Thermal correlation of the spin-½ XXZ model on the medial trellis lattice at T = 20

The infinite medial trellis lattice has sites A to E in each cell (x,y). The bonds are A–B, A–B(1,0), A–D(1,−1), A–E(0,−1), B–C, B–C(−1,0), C–D, C–E, D–E, D–E(−1,0) and their translates, where a bare letter means cell 0. Each site has Pauli matrices X, Y, Z, and H is the sum of −XᵢXⱼ − YᵢYⱼ − 2 ZᵢZⱼ over bonds. Bound ⟨Z₁Z₂⟩, where spin 1 is on A and spin 2 is on B, in any equilibrium state at temperature T = 20 that has all of H's symmetries.

Bounds are rounded outwards (lower ones down, upper ones up), unless marked "about". Gaps come from the printed numbers.

In equilibrium no local operator a can lower the free energy, which gives the energy–entropy balance ⟨a†[H,a]⟩/T ≥ ⟨a†a⟩ ln(⟨a†a⟩/⟨aa†⟩). The right side is convex, and so at least its tangent (1 + t)⟨a†a⟩ − c⟨aa†⟩ whenever c ≥ eᵗ.

Number the nearby sites 3 = B(1,0), 4 = D(1,−1), 5 = E(0,−1), 6 = A(−1,0), 7 = C, 8 = C(−1,0). Then [H, X₁] = 2iZ₁Y₂ − 4iY₁Z₂ + 2iZ₁Y₃ − 4iY₁Z₃ + 2iZ₁Y₄ − 4iY₁Z₄ + 2iZ₁Y₅ − 4iY₁Z₅ and [H, Z₁] = 2iY₁X₂ − 2iX₁Y₂ + 2iY₁X₃ − 2iX₁Y₃ + 2iY₁X₄ − 2iX₁Y₄ + 2iY₁X₅ − 2iX₁Y₅, and so on. Symmetry, with complex conjugation, reduces the averages needed below to m₁ = ⟨Z₁Z₂⟩, m₂ = ⟨X₁X₂⟩, m₃ = ⟨Z₁Z₆⟩, m₄ = ⟨Z₁Z₇⟩, m₅ = ⟨Z₁Z₈⟩, m₆ = ⟨X₁X₄⟩, m₇ = ⟨Z₁Z₄⟩, m₈ = ⟨X₂X₃⟩, m₉ = ⟨X₂X₄⟩, m₁₀ = ⟨X₂X₅⟩, m₁₁ = ⟨Z₂Z₃⟩, m₁₂ = ⟨Z₂Z₄⟩ and m₁₃ = ⟨Z₂Z₅⟩. Each inequality is scaled to whole numbers.

For a lower bound:
a = X₂ has ⟨a†a⟩ = 1, ⟨aa†⟩ = 1 and ⟨a†[H,a]⟩ = 16m₁ + 8m₂, and with t = 0, c = 1 gives 2m₁ + m₂ ≥ 0.
a = X₂ + iY₁Z₂ − iZ₁Y₂ has ⟨a†a⟩ = 3 + 2m₁, ⟨aa†⟩ = 3 − 2m₁ − 4m₂ and ⟨a†[H,a]⟩ = 12 + 44m₁ + 32m₂ + 8m₃ + 8m₄ + 8m₅ + 12m₆ + 8m₇ − 4m₈ − 4m₉ − 4m₁₀, and with t = 1/8, c = 17/15 gives 75 − 278m₁ − 352m₂ + 48m₃ + 48m₄ + 48m₅ + 72m₆ + 48m₇ − 24m₈ − 24m₉ − 24m₁₀ ≥ 0.
a = X₂ + X₁ + iZ₁Y₂ has ⟨a†a⟩ = 3 − 2m₁ + 4m₂, ⟨aa†⟩ = 3 + 2m₁ and ⟨a†[H,a]⟩ = −4 + 36m₁ + 12m₂ − 8m₃ − 8m₄ − 8m₅ + 12m₆ + 8m₇ + 4m₈ + 4m₉ + 4m₁₀, and with t = 1/4, c = 9/7 gives −13 + 962m₁ − 616m₂ − 56m₃ − 56m₄ − 56m₅ + 84m₆ + 56m₇ + 28m₈ + 28m₉ + 28m₁₀ ≥ 0.
The positive operator (1 − X₁X₄)(1 − Y₁Y₄) gives 1 − 2m₆ − m₇ ≥ 0.
Added with weights 959, 1, 1, 78, these make 140 + 2602m₁ − 9m₂ − 8m₃ − 8m₄ − 8m₅ + 26m₇ + 4m₈ + 4m₉ + 4m₁₀ ≥ 0. As no m exceeds 1 in size, m₁ ≥ −211/2602, about −0.081.

For an upper bound:
a = X₁X₂ + Y₁Y₂ has ⟨a†a⟩ = 2 − 2m₁, ⟨aa†⟩ = 2 − 2m₁ and ⟨a†[H,a]⟩ = 32m₁ + 16m₂ − 8m₃ − 8m₄ − 8m₅ + 8m₆ + 16m₇ − 8m₁₁ − 8m₁₂ − 8m₁₃, and with t = 0, c = 1 gives 4m₁ + 2m₂ − m₃ − m₄ − m₅ + m₆ + 2m₇ − m₁₁ − m₁₂ − m₁₃ ≥ 0.
a = X₂ + X₁ − iY₁Z₂ − iZ₁Y₂ has ⟨a†a⟩ = 4 + 4m₁, ⟨aa†⟩ = 4 − 4m₁ + 8m₂ and ⟨a†[H,a]⟩ = 8 + 40m₁ + 32m₂ + 8m₃ + 8m₄ + 8m₅ + 16m₆ + 16m₇ + 8m₁₁ + 8m₁₂ + 8m₁₃, and with t = 1/2, c = 5/3 gives 8 − 80m₁ + 112m₂ + 3m₃ + 3m₄ + 3m₅ + 6m₆ + 6m₇ + 3m₁₁ + 3m₁₂ + 3m₁₃ ≥ 0.
a = X₂ − X₁ + iY₁Z₂ − iZ₁Y₂ has ⟨a†a⟩ = 4 + 4m₁, ⟨aa†⟩ = 4 − 4m₁ − 8m₂ and ⟨a†[H,a]⟩ = 24 + 56m₁ + 32m₂ + 8m₃ + 8m₄ + 8m₅ + 16m₆ + 16m₇ + 8m₁₁ + 8m₁₂ + 8m₁₃, and with t = 1, c = 11/4 gives 21 − 81m₁ − 102m₂ + 2m₃ + 2m₄ + 2m₅ + 4m₆ + 4m₇ + 2m₁₁ + 2m₁₂ + 2m₁₃ ≥ 0.
The positive operator (1 − X₁X₄)(1 − Y₁Y₄) gives 1 − 2m₆ − m₇ ≥ 0.
Added with weights 26, 5, 6, 39, these make 205 − 782m₁ + m₃ + m₄ + m₅ + 2m₆ + 67m₇ + m₁₁ + m₁₂ + m₁₃ ≥ 0. As no m exceeds 1 in size, m₁ ≤ 140/391, about 0.358.

Imposing this for every a on k connected sites, at 12 equally spaced t up to ±0.55, with stationarity and positive density matrices on k + 1 sites, is a semidefinite program. Gaps are relative to a 14-site cluster's uncertified 0.097.
k | shapes of k sites | unknown averages | m₁ ≥ | m₁ ≤ | gap | time
1 | 3 | 6 | −0.336 | 1.000 | 1377% | 0.1 s
2 | 3 | 24 | 0.024 | 0.215 | 197% | 0.2 s
3 | 10 | 265 | 0.057 | 0.165 | 111% | 11 s

At k = 3, the range is [−1.000, 1.000] without the balance inequalities, [0.054, 0.299] with only the negative t, [0.053, 0.166] with only the positive t, and [0.056, 0.170] with four t up to ±0.45. Leaving out stationarity changes neither end by as much as 0.001. At other temperatures, with the t spaced to suit, it is [0.022, 0.028] at T = 80, [0.039, 0.064] at T = 40, [0.048, 0.477] at T = 10 and [−0.026, 0.893] at T = 5.